Thermal correlation of the spin-½ transverse-field Ising antiferromagnet on the three-leg ladder at T = 4

The infinite three-leg ladder has sites A, B and C in each cell (x). With a bare letter meaning cell 0, the bonds of type 1 are the translates of A–A(1), B–B(1) and C–C(1); those of type 2 are the translates of A–B and B–C. Each site has Pauli matrices X, Y, Z, and H is the sum of XᵢXⱼ over bonds of type 1, (1/2) XᵢXⱼ over bonds of type 2 and −2 Zᵢ over sites. Bound ⟨X₁X₂⟩, where spin 1 is on A and spin 2 is on A(1), in any equilibrium state at temperature T = 4 that has all of H's symmetries.

Bounds are rounded outwards (lower ones down, upper ones up), unless marked "about". Gaps come from the printed numbers.

In equilibrium no local operator a can lower the free energy, which gives the energy–entropy balance ⟨a†[H,a]⟩/T ≥ ⟨a†a⟩ ln(⟨a†a⟩/⟨aa†⟩). The right side is convex, and so at least its tangent (1 + t)⟨a†a⟩ − c⟨aa†⟩ whenever c ≥ eᵗ.

Number the nearby sites 3 = A(−1), 4 = B, 5 = A(2), 6 = B(1). Then [H, X₁] = −4iY₁ and [H, Z₁] = −2iY₁X₂ − 2iY₁X₃ − iY₁X₄, and so on. Symmetry, with complex conjugation, reduces the averages needed below to m₁ = ⟨X₁X₂⟩, m₂ = ⟨Z₁Z₂⟩, m₃ = ⟨Z₁⟩, m₄ = ⟨Y₁Y₂⟩, m₅ = ⟨X₁X₄⟩, m₆ = ⟨Z₁X₂X₃⟩, m₇ = ⟨Z₁X₂X₄⟩, m₈ = ⟨X₂X₃⟩, m₉ = ⟨X₂X₄⟩, m₁₀ = ⟨X₁X₂Z₃⟩ and m₁₁ = ⟨X₁Z₂X₄⟩. Each inequality is scaled to whole numbers.

For a lower bound:
a = Z₂ − X₁X₂ + Z₁ has ⟨a†a⟩ = 3 + 2m₂, ⟨aa†⟩ = 3 + 2m₂ and ⟨a†[H,a]⟩ = 4m₃ − 4m₄ − 2m₅ − 4m₆ − 2m₇, and with t = 0, c = 1 gives 2m₃ − 2m₄ − m₅ − 2m₆ − m₇ ≥ 0.
a = X₁X₂ + Y₁Y₂ − Z₁Z₂ has ⟨a†a⟩ = 3 + 2m₁ − 2m₂ + 2m₄, ⟨aa†⟩ = 3 + 2m₁ − 2m₂ + 2m₄ and ⟨a†[H,a]⟩ = −8m₁ − 4m₅ − 8m₈ − 4m₉, and with t = 0, c = 1 gives −2m₁ − m₅ − 2m₈ − m₉ ≥ 0.
a = Z₂ − iX₁Y₂ + iY₁X₂ − Z₁ has ⟨a†a⟩ = 4 − 4m₁ − 4m₂ − 4m₄, ⟨aa†⟩ = 4 + 4m₁ − 4m₂ + 4m₄ and ⟨a†[H,a]⟩ = 8 − 16m₁ − 8m₂ − 8m₄ − 4m₅ + 8m₈ + 4m₉, and with t = 3/2, c = 9/2 gives 10 + 24m₁ − 10m₂ + 26m₄ − m₅ + 2m₈ + m₉ ≥ 0.
a = X₂ − iY₂ + iY₁ − Z₁X₂ has ⟨a†a⟩ = 4 − 2m₁ − 2m₂ − 2m₄, ⟨aa†⟩ = 4 + 2m₁ + 2m₂ − 4m₃ − 2m₄ and ⟨a†[H,a]⟩ = 12 − 16m₁ − 12m₂ + 6m₃ − 8m₄ − 3m₅ − 2m₆ − m₇ + 4m₈ + 2m₉, and with t = 3/2, c = 9/2 gives 44 + 40m₁ + 44m₂ − 66m₃ − 24m₄ − 3m₅ − 2m₆ − m₇ + 4m₈ + 2m₉ ≥ 0.
Stationarity, ⟨[H, X₁Y₂]⟩ = 0, gives 4m₁ + 2m₃ − 4m₄ + 2m₆ + m₇ = 0.
Added with weights 47, 20, 14, 3, 50, these make 272 + 616m₁ − 8m₂ − 4m₃ − 2m₄ − 90m₅ ≥ 0. As no m exceeds 1 in size, m₁ ≥ −47/77, about −0.610.

For an upper bound:
a = Z₂ + X₁X₂ + Y₁Y₂ + Z₁ has ⟨a†a⟩ = 4, ⟨aa†⟩ = 4 and ⟨a†[H,a]⟩ = −12m₁ + 4m₄ − 4m₅ + 8m₆ + 4m₇, and with t = 0, c = 1 gives −3m₁ + m₄ − m₅ + 2m₆ + m₇ ≥ 0.
a = Z₂ + X₁X₂ + Y₁Y₂ + Z₁Z₂ has ⟨a†a⟩ = 4 − 2m₁ − 2m₂ + 2m₃ − 2m₄, ⟨aa†⟩ = 4 − 2m₁ − 2m₂ + 2m₃ − 2m₄ and ⟨a†[H,a]⟩ = −12m₁ − 5m₅ + 4m₆ + 2m₇ + 8m₈ + 4m₉ − 4m₁₀ − 2m₁₁, and with t = 0, c = 1 gives −12m₁ − 5m₅ + 4m₆ + 2m₇ + 8m₈ + 4m₉ − 4m₁₀ − 2m₁₁ ≥ 0.
a = Z₂ + iX₁Y₂ − iY₁X₂ − Z₁ has ⟨a†a⟩ = 4 + 4m₁ − 4m₂ + 4m₄, ⟨aa†⟩ = 4 − 4m₁ − 4m₂ − 4m₄ and ⟨a†[H,a]⟩ = −8 − 16m₁ + 8m₂ − 8m₄ − 4m₅ − 8m₈ − 4m₉, and with t = 1/8, c = 17/15 gives −59 − 391m₁ + 59m₂ − 331m₄ − 30m₅ − 60m₈ − 30m₉ ≥ 0.
a = X₁X₂ + iX₁Y₂ + iY₁X₂ − Y₁Y₂ has ⟨a†a⟩ = 4 + 4m₂ − 8m₃, ⟨aa†⟩ = 4 + 4m₂ + 8m₃ and ⟨a†[H,a]⟩ = −32 − 12m₁ − 32m₂ + 64m₃ + 4m₄ − 4m₅ + 8m₁₀ + 4m₁₁, and with t = −2, c = 1/7 gives −24 − 21m₁ − 24m₂ + 64m₃ + 7m₄ − 7m₅ + 14m₁₀ + 7m₁₁ ≥ 0.
Stationarity, ⟨[H, X₁Y₂]⟩ = 0, gives −4m₁ − 2m₃ + 4m₄ − 2m₆ − m₇ = 0.
Added with weights 102, 15, 2, 4, 132, these make −214 − 1880m₁ + 22m₂ − 8m₃ − 4m₄ − 265m₅ − 4m₁₀ − 2m₁₁ ≥ 0. As no m exceeds 1 in size, m₁ ≤ 91/1880, about 0.048.

Imposing this for every a on k connected sites, at 12 equally spaced t up to ±1.375, with stationarity and positive density matrices on k + 1 sites, is a semidefinite program. Gaps are relative to the size of a 14-site cluster's uncertified −0.21.
k | shapes of k sites | unknown averages | m₁ ≥ | m₁ ≤ | gap | time
1 | 2 | 11 | −0.970 | 0.228 | 570% | 0.2 s
2 | 3 | 52 | −0.395 | −0.091 | 145% | 0.2 s
3 | 5 | 324 | −0.304 | −0.164 | 67% | 6 s

At k = 3, the range is [−0.766, 0.766] without the balance inequalities, [−0.589, −0.162] with only the negative t, [−0.311, −0.131] with only the positive t, and [−0.316, −0.158] with four t up to ±1.125. Leaving out stationarity gives [−0.333, −0.137]. At other temperatures, with the t spaced to suit, it is [−0.067, −0.057] at T = 16, [−0.142, −0.104] at T = 8, [−0.492, −0.198] at T = 2 and [−0.520, −0.198] at T = 1.